Temple and Schur bounds for Fe₅ as a sulfide-bridged cubane with a dangling site

Sites 1, 2, 3, 5 are Fe²⁺ (s = 2); site 4 is Fe³⁺ (s = 5/2). H = Σ J Sᵢ·Sⱼ over 7 bonds (model values, cm⁻¹):
J = 220 on 2–4
J = 200 on 1–4, 3–4
J = 70 on 4–5
J = 55 on 1–2
J = 50 on 1–3, 2–3
Bound E(S), the lowest energy of total spin S, and find the ground state's spin.

Bounds are rounded outwards (lower ones down, upper ones up), and the squared elements w and the terms of Schur's sum are rounded up. Errors and differences come from the printed numbers.

With S(…) summing spins, H is H₀ = 55 S₁·S₂ + 50 S(1,2)·S₃ + 200 S(1,2,3)·S₄ plus V = 20 S₂·S₄ + 70 S₄·S₅. If S(1,2), S(1,2,3) and S(1,2,3,4) have spins a, b and c, H₀ has Kambe's levels ε = 2.5 a(a+1) − 75 b(b+1) + 100 c(c+1) − 1355. Piece by piece,
  20 S₄·S(2,5) ≥ −20×(5/2)×(4 + 1) = −250
  50 S₄·S₅ ≥ −50×2×(5/2 + 1) = −350
Pairs in several pieces get their full J: 50 + 20 = 70 on 4–5. So V ≥ −250 − 350 = −600.

By Weyl, a sector's nth level is at least its nth ε − 600; ρ is this bound for n = 2. Its first Kambe state has ⟨H⟩ = η ≥ E, where each bond of V adds J × projection factors × the dot product of the groups it joins. V's squared elements w to other states follow from 6j symbols, and only nonzero ones are listed. Temple gives E ≥ η − Σw/(ρ − η) if η < ρ. The Schur complement gives E ≥ L if L < ρ and Σ w/(ε − 600 − L) ≤ η − L.

S = 11/2, 52 multiplets: (a, b, c) = (4, 6, 7/2) at ε = −2880, (3, 5, 7/2) at −2000, (4, 5, 7/2) at −1980, (4, 6, 9/2) at −1980, …
  η = −2880 + 20×(1/3)×(−35/2) + 70×(−5/9)×7 = −29420/9, between −3268.89 and −3268.88, and ρ = −2600.
  To (3, 5, 7/2) at −2000: w = 20²×455/264 < 689.4
  To (4, 5, 7/2) at −1980: w = 20²×455/792 < 229.8
  To (4, 6, 9/2) at −1980: w = 70²×728/81 < 44040
  Temple: E ≥ −3268.89 − 44959.2/668.88 ≥ −3336.2.
  Schur: L = −3329 works, as 689.4/729 + 229.8/749 + 44040/749 ≤ 0.95 + 0.31 + 58.8 = 60.06 ≤ 60.11.

S = 9/2, 67 multiplets: (a, b, c) = (4, 6, 7/2) at ε = −2880, (3, 5, 5/2) at −2700, (4, 5, 5/2) at −2680, (3, 5, 7/2) at −2000, …
  η = −2880 + 20×(1/3)×(−35/2) + 70×(−5/9)×(3/2) = −3055, and ρ = −3300.
  To (3, 5, 7/2) at −2000: w = 20²×455/264 < 689.4
  To (4, 5, 7/2) at −1980: w = 20²×455/792 < 229.8
  To (4, 6, 9/2) at −1980: w = 70²×98/9 < 53356
  Temple fails, as η ≥ ρ.
  Schur: L = −3300.1 works, as 689.4/700.1 + 229.8/720.1 + 53356/720.1 ≤ 0.99 + 0.32 + 74.1 = 75.41 ≤ 245.1. Only L < ρ stops L from rising, although V doesn't couple the first state to the second.

S = 7/2, 76 multiplets: (a, b, c) = (4, 6, 7/2) at ε = −2880, (3, 5, 5/2) at −2700, (4, 5, 5/2) at −2680, (2, 4, 3/2) at −2465, …
  η = −2880 + 20×(1/3)×(−35/2) + 70×(−5/9)×(−3) = −2880, and ρ = −3300.
  To (3, 5, 7/2) at −2000: w = 20²×455/264 < 689.4
  To (4, 5, 7/2) at −1980: w = 20²×455/792 < 229.8
  To (4, 6, 9/2) at −1980: w = 70²×77/9 < 41923
  Temple fails, as η ≥ ρ.
  Schur: L = −3300.1 works, as 689.4/700.1 + 229.8/720.1 + 41923/720.1 ≤ 0.99 + 0.32 + 58.22 = 59.53 ≤ 420.1. Only L < ρ stops L from rising, although V doesn't couple the first state to the second.

S = 5/2, 75 multiplets: (a, b, c) = (4, 6, 7/2) at ε = −2880, (3, 5, 5/2) at −2700, (4, 5, 5/2) at −2680, (2, 4, 3/2) at −2465, …
  η = −2880 + 20×(1/3)×(−35/2) + 70×(−5/9)×(−13/2) = −24695/9, between −2743.89 and −2743.88, and ρ = −3300.
  To (3, 5, 7/2) at −2000: w = 20²×455/264 < 689.4
  To (4, 5, 7/2) at −1980: w = 20²×455/792 < 229.8
  To (4, 6, 9/2) at −1980: w = 70²×350/81 < 21173
  Temple fails, as η ≥ ρ.
  Schur: L = −3300.1 works, as 689.4/700.1 + 229.8/720.1 + 21173/720.1 ≤ 0.99 + 0.32 + 29.41 = 30.72 ≤ 556.21. Only L < ρ stops L from rising, although V doesn't couple the first state to the second.

Diagonalization certifies −3307.058 ≤ E(11/2) ≤ −3307.057. Errors from that upper end, relative to η − E ≈ −3268.88 + 3307.057 = 38.177, with Schur and Ritz keeping the lowest Kambe states exactly:
  Weyl: ≥ −3480 (453%)
  Temple: ≥ −3336.2 (76%)
  1 state: ≥ −3329 (57%), ≤ −3268.88 (100%)
  2 states: ≥ −3328.7 (57%), ≤ −3269.5 (98.4%)
  4 states: ≥ −3307.35 (0.77%), ≤ −3306.09 (2.5%)
  5 states: ≥ −3307.35 (0.77%), ≤ −3306.09 (2.5%)
  9 states: ≥ −3307.32 (0.69%), ≤ −3306.17 (2.3%)
  16 states: ≥ −3307.059 (<0.01%), ≤ −3307.049 (0.021%)
Second-order perturbation theory, −3268.88 − 689.4/880 − 229.8/900 − 44040/900 ≈ −3318.9, is too low by 31% of η − E.

For other spins Weyl gives E(3/2) ≥ −3480 from (4, 6, 7/2), E(1/2) ≥ −3300 from (3, 5, 5/2), E(13/2) ≥ −2580 from (4, 6, 9/2), and no less for the rest. Schur improves that to E(3/2) ≥ −3300.1. So S = 11/2 is lowest, by between −3300.1 + 3307.057 = 6.957 and −3055 + 3307.058 = 252.058 cm⁻¹.